Twelve neutrons in the 0j15/2 shell with a Gaussian force: bounds on the ground state

Twelve neutrons occupy one j = 15/2 orbit, a finite basis of 16 states. In MeV,
H = −2 n₀ − 0.64 n₂ − 0.34 n₄ − 0.23 n₆ − 0.17 n₈ − 0.13 n₁₀ − 0.1 n₁₂ − 0.07 n₁₄,
where n_J counts the pairs of angular momentum J = 0, 2, …, 14. The pair energies come, scaled and rounded, from an attraction ∝ exp(−r²/μ²) that acts only in even partial waves, with μ = 0.5 in units of the oscillator length. Bound E, the lowest of the 86 levels with any total spin I.

After allowing for any numerical error, bounds are rounded outwards (lower ones down, upper ones up), and the certificate's collected terms down. Gaps and percentages come from the printed numbers.

⟨H⟩ depends only on the mean n_J ≥ 0, so minimizing it under any conditions that every state obeys bounds E from below. There are 12·11/2 = 66 pairs, so E ≥ 66·(−2) = −132. That minimum has n₀ = 66.

The square of the rank-k multipole operator (k = 1, …, 15) can't be negative. Recoupled into pairs, it is G_k = 12 + 2 Σ R_k(J) n_J ≥ 0, with R_k(J) = −16{15/2 15/2 J; 15/2 15/2 k} (a 6j symbol). The four holes form pairs too. In a channel of w = 2J + 1 states, reordering the operators counts h_J = n_J + w(1 − 2·12/16) ≥ 0 of them, so n₀ ≥ 1/2, n₂ ≥ 5/2, n₄ ≥ 9/2, n₆ ≥ 13/2, n₈ ≥ 17/2, n₁₀ ≥ 21/2, n₁₂ ≥ 25/2 and n₁₄ ≥ 29/2. With v particles unpaired (the seniority), the quasi-spin Casimir gives n₀ = (12 − v)(6 − v)/32. The levels divide into 1 with v = 0, 7 with v = 2 and 78 with v = 4, so n₀ ≤ 9/4.

Of these 24 inequalities the minimum violates 16. Each step imposes the violated one that raises the bound most. Only the closest runners-up are named, and bounds come from the unrounded minima.
1. G₁₅ ≈ 12 − 2 n₀ − 1.3725 n₂ − 0.5635 n₄ − 0.1342 n₆ − 0.0175 n₈ − 0.0011 n₁₀ − 3×10⁻⁵ n₁₂ − 2×10⁻⁷ n₁₄ is −120 there. Imposing G₁₅ ≥ 0 gives E ≥ −21.2309, at n₀ ≈ 5.47 and n₈ ≈ 60.53. In its place, n₀ ≤ 9/4 would give −45.3000, G₃ (which was −120) would give −56.5072 and G₅ (which was −120) would give −58.0921.
2. G₁₃ ≈ 12 − 2 n₀ + 0.4471 n₂ + 0.474 n₄ − 0.7567 n₆ − 0.5047 n₈ − 0.0927 n₁₀ − 0.0054 n₁₂ − 0.0001 n₁₄ is −29.5 there. Imposing G₁₃ ≥ 0 gives E ≥ −18.1611, at n₀ ≈ 4.56, n₄ ≈ 4.98 and n₁₀ ≈ 56.45. In its place, n₀ ≤ 9/4 would give −18.6212, G₁ (which was −52) would give −19.2215 and n₂ ≥ 5/2 would give −19.2788.
3. Imposing n₀ ≤ 9/4 gives E ≥ −16.2792, at n₀ = 9/4, n₄ ≈ 12.59, n₈ ≈ 21.18 and n₁₀ ≈ 29.98. In its place, G₁₁ (which was −36) would give −16.8264.
4. G₁ = 12 − (510 n₀ + 486 n₂ + 430 n₄ + 342 n₆ + 222 n₈ + 70 n₁₀ − 114 n₁₂ − 330 n₁₄)/255 is −40.4 there. Imposing G₁ ≥ 0 gives E ≥ −15.0096, at n₀ = 9/4, n₂ ≈ 5.26, n₈ ≈ 14.66, n₁₀ ≈ 26.42 and n₁₄ ≈ 17.41. In its place, G₁₁ (which was −25) would give −15.3791.
5. Imposing n₄ ≥ 9/2 gives E ≥ −14.9412, at n₀ = 9/4, n₂ ≈ 3.36, n₄ = 9/2, n₈ ≈ 19.22, n₁₀ ≈ 15.45 and n₁₄ ≈ 21.22. In its place, n₆ ≥ 13/2 would give −14.9792.
6. Imposing n₆ ≥ 13/2 gives E ≥ −14.9108, at n₀ = 9/4, n₂ ≈ 2.86, n₄ = 9/2, n₆ = 13/2, n₈ ≈ 8.01, n₁₀ ≈ 21.01 and n₁₄ ≈ 20.87. In its place, G₅ (which was −27) would give −14.9248.
7. G₅ = 12 − (25194 n₀ + 9386 n₂ − 8758 n₄ − 7462 n₆ + 6738 n₈ + 4914 n₁₀ − 9438 n₁₂ + 11154 n₁₄)/12597 is −18.6 there. Imposing G₅ ≥ 0 gives E ≥ −14.8995, at n₀ = 9/4, n₂ ≈ 2.85, n₄ = 9/2, n₆ = 13/2, n₈ ≈ 9.65, n₁₀ ≈ 11.21, n₁₂ ≈ 14.00 and n₁₄ ≈ 15.03. In its place, G₁₁ (which was −4.2) would give −14.8995.
Now all 24 hold. For a certificate, subtract the conditions with rounded multipliers, collect terms, and give all 66 pairs the lowest coefficient:
H ≥ H − 0.34053 G₁₅ − 0.030713 G₁₃ − 1.067 (9/4 − n₀) − 0.036382 G₁ − 0.01479 h₄ − 0.0039017 h₆ − 0.00060737 G₅
≥ −7.207623 − 0.116536 n₀ − 0.116545 n₂ − 0.116544 n₄ − 0.116543 n₆ − 0.116543 n₈ − 0.116543 n₁₀ − 0.116543 n₁₂ − 0.116543 n₁₄
≥ −7.207623 − 66·0.116545 ≥ −14.8996. The unrounded certificate, which isn't printed, proves the stronger −14.8995.
Leaving out one group at a time, the linear program falls to −16.9200 without the odd-rank G_k and to −14.9343 without the hole pairs, and can spare seniority or the even-rank G_k.

Trial states in this sector bound E from above. The one of seniority 0, with n_J ≈ 2.25, 2.68, 4.82, 6.96, 9.11, 11.25, 13.39, 15.54, gives E ≤ −14.8928. The best vector in 86 determinants (10 ms), with n_J ≈ 2.25, 2.68, 4.81, 6.96, 9.11, 11.26, 13.40, 15.53, gives E ≤ −14.8929. The best vector's excess of 0.0067 MeV over −14.8996 comes from the certificate's terms (multiplier times value in the unrounded state), led by 0.01479·0.314 for h₄ (69%) and 0.0039017·0.459 for h₆ (27%).

For O of the form a†a†a† (T1) or a†a†a (T2), the three-body terms of O†O + OO† ≥ 0 cancel, which leaves 40 matrix conditions on the n_J, of size ≤ 8. Step 7 violates 18, above all T2 at rank 3/2. With all 40, a minimum (uncertified) has n_J ≈ 2.25, 2.69, 4.81, 6.95, 9.11, 11.27, 13.41, 15.52.
conditions | E ≥ | gap | time
sum rules | −132.0000 | 3750% | <1 ms
linear program | −14.8995 | 0.21% | 1 ms
+ T1 | −14.8995 | 0.21% | 20 ms
+ T2 | −14.8930 | 0.0032% | 50 ms
Gaps to the upper bound are shares of the 3.1229 MeV of binding below −11.7700, the mean energy of all states. So −14.8930 ≤ E ≤ −14.8929 MeV, with the lower bound from the T2 row, whose own certificate isn't printed.

For neighbouring particle numbers, the two lower bounds and the upper one are:
neutrons | levels | linear program | + T1, T2 | E ≤
10 | 338 | −11.95 | −11.93 | −11.92
11 | 190 | −12.81 | −12.70 | −12.41
12 | 86 | −14.90 | −14.90 | −14.89
13 | 28 | −15.83 | −15.76 | −15.47
14 | 8 | −18.05 | −18.05 | −18.04
The second difference E(11) + E(13) − 2E(12) is therefore between 1.32 and 1.92 MeV. So E(12) lies below the mean of its neighbours.